Squares of spin sums for a Heisenberg magnet on a sawtooth ring of three triangles

Site i has spin sᵢ and spin vector Sᵢ (ħ = 1). Enclose the lowest eigenvalue E₀ of
  (a) H = S₁·S₂ + S₁·S₃ + S₁·S₅ + S₁·S₆ + S₂·S₃ + S₃·S₄ + S₃·S₅ + S₄·S₅ + S₅·S₆, with all spins 3/2
  (b) H = 2S₁·S₂ + 3S₁·S₃ + 3S₁·S₅ + S₁·S₆ + S₂·S₃ + 2S₃·S₄ + 3S₃·S₅ + S₄·S₅ + 2S₅·S₆, with all spins 7/2
  (c) H = 3S₁·S₂ + 2S₁·S₃ + 2S₁·S₅ + 3S₁·S₆ + 3S₂·S₃ + 3S₃·S₄ + 2S₃·S₅ + 3S₄·S₅ + 3S₅·S₆, with all spins 2

Bounds are rounded outwards (lower ones down, upper ones up). Percentages come from the rounded numbers as printed, and those for product states are rounded up.

(a) Each Sᵢ² is a number, so any diagonal may be added to the matrix of couplings. The diagonal (2, 1, 2, 1, 2, 1) makes it positive semidefinite:
  2H + 2S₁² + S₂² + 2S₃² + S₄² + 2S₅² + S₆² = (S₁ + S₂ + S₃)² + (S₁ + S₅ + S₆)² + (S₃ + S₄ + S₅)².
So E₀ ≥ −[2·(15/4) + 15/4 + 2·(15/4) + 15/4 + 2·(15/4) + 15/4]/2 = −135/8 = −16.875. Not every square can vanish:
  (S₁ + S₂ + S₃)² ≥ 3/4, as its spin is at least 1/2.
  (S₁ + S₅ + S₆)² ≥ 3/4, as its spin is at least 1/2.
  (S₃ + S₄ + S₅)² ≥ 3/4, as its spin is at least 1/2.
This adds [3/4 + 3/4 + 3/4]/2, and E₀ ≥ −63/4 = −15.75.

For an upper bound, take coherent spins in a plane, with sites 1 to 6 at 0°, 240°, 120°, 0°, 240°, 120°. Each bond gives its coupling times sᵢsⱼ times a cosine. Leaving out any zeros, ⟨H⟩ = (9/4)·(−1/2) + (9/4)·(−1/2) + (9/4)·(−1/2) + (9/4)·(−1/2) + (9/4)·(−1/2) + (9/4)·(−1/2) + (9/4)·(−1/2) + (9/4)·(−1/2) + (9/4)·(−1/2) = −81/8 = −10.125. For classical vectors of lengths sᵢ the same identity gives H ≥ −81/8, so this is a classical ground state.

To do better, take the state with
  the singlets S₁·S₂ = S₃·S₄ = S₅·S₆ = −15/4
A bond between separate factors of the state gives ⟨Sᵢᶻ⟩⟨Sⱼᶻ⟩. This gives ⟨H⟩ = −15/4 − 15/4 − 15/4 = −45/4 = −11.25.

Hence −15.75 ≤ E₀ ≤ −11.25, a gap of 40% of the trial energy's depth below the spectrum's mean (at 0). Numerically (uncertified) E₀ ≈ −13.7849, so the upper bound has 56% of the slack.

(b) The diagonal (9/2, 2, 9/2, 2, 9/2, 2) makes the couplings positive semidefinite:
  2H + (9/2)S₁² + 2S₂² + (9/2)S₃² + 2S₄² + (9/2)S₅² + 2S₆² = (1/2)(2S₁ + 2S₂ + S₃)² + (1/2)(2S₃ + 2S₄ + S₅)² + 2(S₁ + S₃ + S₅)² + (1/2)(S₁ + 2S₅ + 2S₆)².
So E₀ ≥ −[(9/2)·(63/4) + 2·(63/4) + (9/2)·(63/4) + 2·(63/4) + (9/2)·(63/4) + 2·(63/4)]/2 = −2457/16 = −153.5625. Also
  (2S₁ + 2S₂ + S₃)² ≥ 15/4. With A = S₁ + S₂ and B = S₃ it equals 2(A + B)² + 2A² − B², which is least when A + B, A and B have the spins 3/2, 2 and 7/2.
  (2S₃ + 2S₄ + S₅)² ≥ 15/4. With A = S₃ + S₄ and B = S₅ it equals 2(A + B)² + 2A² − B², which is least when the spins are 3/2, 2 and 7/2.
  (S₁ + S₃ + S₅)² ≥ 3/4, as its spin is at least 1/2.
  (S₁ + 2S₅ + 2S₆)² ≥ 15/4. With A = S₁ and B = S₅ + S₆ it equals 2(A + B)² − A² + 2B², which is least when the spins are 3/2, 7/2 and 2.
This adds [(1/2)·(15/4) + (1/2)·(15/4) + 2·(3/4) + (1/2)·(15/4)]/2, and E₀ ≥ −150.

For an upper bound, take coherent spins in a plane, with sites 1 to 6 at 0°, 210°, 120°, 330°, 240°, 90°. Then ⟨H⟩ = (49/2)·(−√3/2) + (147/4)·(−1/2) + (147/4)·(−1/2) + (49/2)·(−√3/2) + (147/4)·(−1/2) + (49/2)·(−√3/2) = −441/8 − 147√3/4 ≤ −118.7778. For classical vectors the same identity gives H ≥ −1911/16, so no product state is more than 0.6% deeper.

Hence −150 ≤ E₀ ≤ −118.7778, a gap of 26% of the trial energy's depth below the spectrum's mean (at 0).

(c) The diagonal (4, 9/2, 4, 9/2, 4, 9/2) makes the couplings positive semidefinite:
  2H + 4S₁² + (9/2)S₂² + 4S₃² + (9/2)S₄² + 4S₅² + (9/2)S₆² = (1/2)(2S₁ + 3S₂ + 2S₃)² + (1/2)(2S₁ + 2S₅ + 3S₆)² + (1/2)(2S₃ + 3S₄ + 2S₅)².
So E₀ ≥ −[4·6 + (9/2)·6 + 4·6 + (9/2)·6 + 4·6 + (9/2)·6]/2 = −153/2 = −76.5. Also
  (2S₁ + 3S₂ + 2S₃)² ≥ 6. With A = S₁ + S₃ and B = S₂ it equals 6(A + B)² − 2A² + 3B², which is least when the spins are 0, 2 and 2.
  (2S₁ + 2S₅ + 3S₆)² ≥ 6. With A = S₁ + S₅ and B = S₆ it equals 6(A + B)² − 2A² + 3B², which is least when the spins are 0, 2 and 2.
  (2S₃ + 3S₄ + 2S₅)² ≥ 6. With A = S₃ + S₅ and B = S₄ it equals 6(A + B)² − 2A² + 3B², which is least when the spins are 0, 2 and 2.
This adds [(1/2)·6 + (1/2)·6 + (1/2)·6]/2, and E₀ ≥ −72.

For an upper bound, take coherent spins in a plane, with sites 1 to 6 at 0°, 150°, 300°, 120°, 300°, 150°. Then ⟨H⟩ = 12·(−√3/2) + 8·(1/2) + 8·(1/2) + 12·(−√3/2) + 12·(−√3/2) + 12·(−1) + 8 + 12·(−1) + 12·(−√3/2) = −8 − 24√3 ≤ −49.5692. For classical vectors the same identity gives H ≥ −51, so no product state is more than 2.9% deeper.

To do better, take the state with
  S₂ + S₄ (spin 4) and S₃ coupled to spin 2 up, with scalar product −10 and ⟨S₂ᶻ⟩ = ⟨S₄ᶻ⟩ = 5/3, ⟨S₃ᶻ⟩ = −4/3
  S₆ and S₁ + S₅ (spin 4) coupled to spin 2 down, with scalar product −10 and ⟨S₁ᶻ⟩ = ⟨S₅ᶻ⟩ = −5/3, ⟨S₆ᶻ⟩ = 4/3
In a group of sites at its largest spin p, Sᵢ acts as sᵢ/p times the group's spin, and an inner bond gives sᵢsⱼ. The moments follow from a rule: if spins p and q are coupled to total spin S with Sᶻ = S, the first has the mean z component [S(S+1) + p(p+1) − q(q+1)]/(2S + 2). This gives ⟨H⟩ = 3·(−5/3)·(5/3) + 2·(−5/3)·(−4/3) + 2·4 + 3·(−5) + 3·(−5) + 3·(−5) + 2·(−4/3)·(−5/3) + 3·(5/3)·(−5/3) + 3·(−5) = −538/9 ≤ −59.7777.

Hence −72 ≤ E₀ ≤ −59.7777, a gap of 20% of the trial energy's depth below the spectrum's mean (at 0). Numerically E₀ ≈ −67.2571, so the upper bound has 61% of the slack.